Weighted clusters for the transverse-field Ising ferromagnet on a 1/4-depleted square lattice, J = (−1, −1, −0.2, −0.5), h = 1

Spins 1/2 with Pauli matrices X, Y, Z sit on an infinite square lattice with 1/4 of its sites removed. Its 2D cell has six sites (A1 to A4, B1, B2), and A3(0,−1) is A3 shifted by (0,−1) cells. Each cell's nine bonds form four symmetry classes:
class 1, J₁ = −1: A1–A3(0,−1), A2–A4(−1,0) (making dimers)
class 2, J₂ = −1: A1–A2, A3–A4 (making dimers)
class 3, J₃ = −0.2: B1–B2 (making dimers)
class 4, J₄ = −0.5: A1–B2, A2–B1, A3–B1, A4–B2 (making three-site paths)
H = Σ J ZᵢZⱼ − h Σ Xᵢ counts each bond once, with h = 1. Bound the ground-state energy per site, e.

Bounds are rounded outwards (lower ones down, upper ones up). Gaps and percentages come from the printed numbers.

Let z₁, z₂, z₃, z₄ be the means of ⟨ZZ⟩ over each class and x(A), x(B) those of ⟨X⟩ over each letter's sites. Then e = −(1/3)z₁ − (1/3)z₂ − (1/30)z₃ − (1/3)z₄ − (2/3)x(A) − (1/3)x(B). A site's X term anticommutes with its half of its bonds, of norm 1.25 at an A site and 0.6 at a B site. Their squares add, so e ≥ −(2/3)√(1² + 1.25²) − (1/3)√(1² + 0.6²) ≥ −1.4560.

Any state bounds e from above. These repeat a unit along the given cell vectors, perhaps with commuting or disjoint gates on top, so that interval arithmetic can evaluate them on the infinite lattice.
optimized unit | repeated by | e ≤
six unentangled spins | (1,0) (0,1) | −1.2954
six spins with 9 commuting gates exp(−iθSᶻSᶻ), one a bond, in local axes | (1,0) (0,1) | −1.3018
one 14-site and one 10-site cluster | (2,−2) (1,1) | −1.3005
one 12-site cluster joined by three 4-site gates | (1,0) (0,2) | −1.3025

For Anderson's cluster bound, spread one cell's total couplings, −2 for z₁, −2 for z₂, −0.2 for z₃, −2 for z₄, −4 for x(A) and −2 for x(B), over the matching terms in a cluster, to make an operator W. Averaged over its symmetry copies, ⟨W⟩ = 6e in the ground state, so e ≥ λ/6 for its lowest eigenvalue λ. The weights can be tuned, and other terms added with weights that cancel over equivalent places, since neither changes that average. These are four of 34 clusters tried with tuned weights, each the best trade-off of bound and simplicity in its size range, except IV, picked as a weaker contrast:
I, A1 with its three neighbours and three further sites: A1, A2, A3(0,−1), B2, B1, A4(−1,0), A4
II, a square with its four neighbours: A1, A2, B1, B2, A3, A4, A3(0,−1), A4(−1,0)
III, a class-3 bond with its four neighbours and four further sites: B1, B2, A1, A2, A3, A4, A1(0,1), A2(1,0), A3(0,−1), A4(−1,0)
IV, B1 with two of its three neighbours and eight further sites: B1, A2, A3, A1(0,1), A4(−1,0), A2(0,1), A3(−1,0), B2(−1,0), B2(0,1), B1(−1,0), B1(0,1)

The table has certified lower bounds on e, with the number of free weights in brackets. The gap is from a row's best bound to the best trial state's energy, relative to that energy's magnitude, 1.3025.
cluster | sites | bonds by class | equal weights | tuned weights | added pair terms | added three-site terms | gap | seconds
I | 7 | 2+1+1+3 | −1.3806 | −1.3121 (8) | −1.3112 (29) | −1.3103 (117) | 0.60% | 2
II | 8 | 2+2+1+4 | −1.3323 | −1.3094 (4) | −1.3094 (11) | −1.3093 (43) | 0.52% | 0.7
III | 10 | 4+2+1+4 | −1.3510 | −1.3071 (1) | none free | none free | 0.35% | 0.5
IV | 11 | 2+2+2+6 | −1.3299 | −1.3167 (6) | −1.3127 (28) | not run | 0.78% | 2
On III, tuned weights close 91% of the gap from −1.3510, added pair terms none and added three-site terms none. The 10 sites of III beat the 11 of IV by 0.0056.

Number the sites of II from 1 to 8. Each row's terms share its weight evenly.
for | terms | equal weight | mean in a ground state of that W | tuned weight
z₁ | 1–7, 2–8 | −2 | 0.740 | −2
z₂ | 1–2 | −1 | 0.828 | −2.096
z₂ | 5–6 | −1 | 0.713 | 0.096
z₃ | 3–4 | −0.2 | 0.447 | −0.2
z₄ | 1–4, 2–3 | −1 | 0.586 | −1.554
z₄ | 3–5, 4–6 | −1 | 0.541 | −0.446
x(A) | 1, 2 | −4/3 | 0.420 | −3.221
x(A) | 5, 6 | −4/3 | 0.619 | 0
x(A) | 7, 8 | −4/3 | 0.645 | −0.779
x(B) | 3, 4 | −2 | 0.755 | −2
Equal weights let x(A) be 0.420 on site 1 but 0.645 on the equivalent site 7. Tuning gives these two terms the weights −1.6 and −0.39, and both means become 0.497 in a mixture of the tuned W's lowest states. With these rounded weights, interval Cholesky factorization proves W ≥ −7.8568, so e ≥ −1.3095. The table's −1.3094 comes from a separate certificate, with the weights tuned to seven decimals.

The best lower bound is the table's entry for III with tuned weights, whose certificate isn't printed. So −1.3071 ≤ e ≤ −1.3025, which is 0.0071 to 0.0117 below the unentangled state's −1.2954. Quantum Monte Carlo on 864 sites at temperature 1/10 gives an uncertified −1.3028 ± 0.0004.
uncertified mean | optimum of cluster III | best trial state | difference × coefficient in e
z₁ | 0.7801 | 0.8021 | −0.0073
z₂ | 0.7832 | 0.8023 | −0.0064
z₃ | 0.4892 | 0.5142 | −0.0008
z₄ | 0.6129 | 0.6413 | −0.0095
x(A) | 0.4861 | 0.4523 | 0.0225
x(B) | 0.7240 | 0.7062 | 0.0059
The last column adds up to 0.0044, which differs from cluster III's gap of 0.0046 owing to rounding.

Retuning cluster III, without added terms, at other values of h gives these bounds, beside some of its uncertified means:
h | e ≥ | x(A) | x(B)
0.25 | −1.0504 | 0.10 | 0.21
0.5 | −1.1013 | 0.21 | 0.40
0.75 | −1.1861 | 0.33 | 0.57
1.25 | −1.4701 | 0.67 | 0.86
1.5 | −1.6688 | 0.80 | 0.93
2 | −2.1164 | 0.91 | 0.97
Used as a trial state at another h, the original ground state has energy e + (−(2/3)x(A) − (1/3)x(B))(h − 1), which can't be below that row's bound. Since e ≤ −1.3025, h = 1.25 gives (2/3)x(A) + (1/3)x(B) ≤ (−1.4701 + 1.3025)/(−0.25) ≤ 0.671 and h = 0.75 gives (2/3)x(A) + (1/3)x(B) ≥ (−1.1861 + 1.3025)/0.25 ≥ 0.465.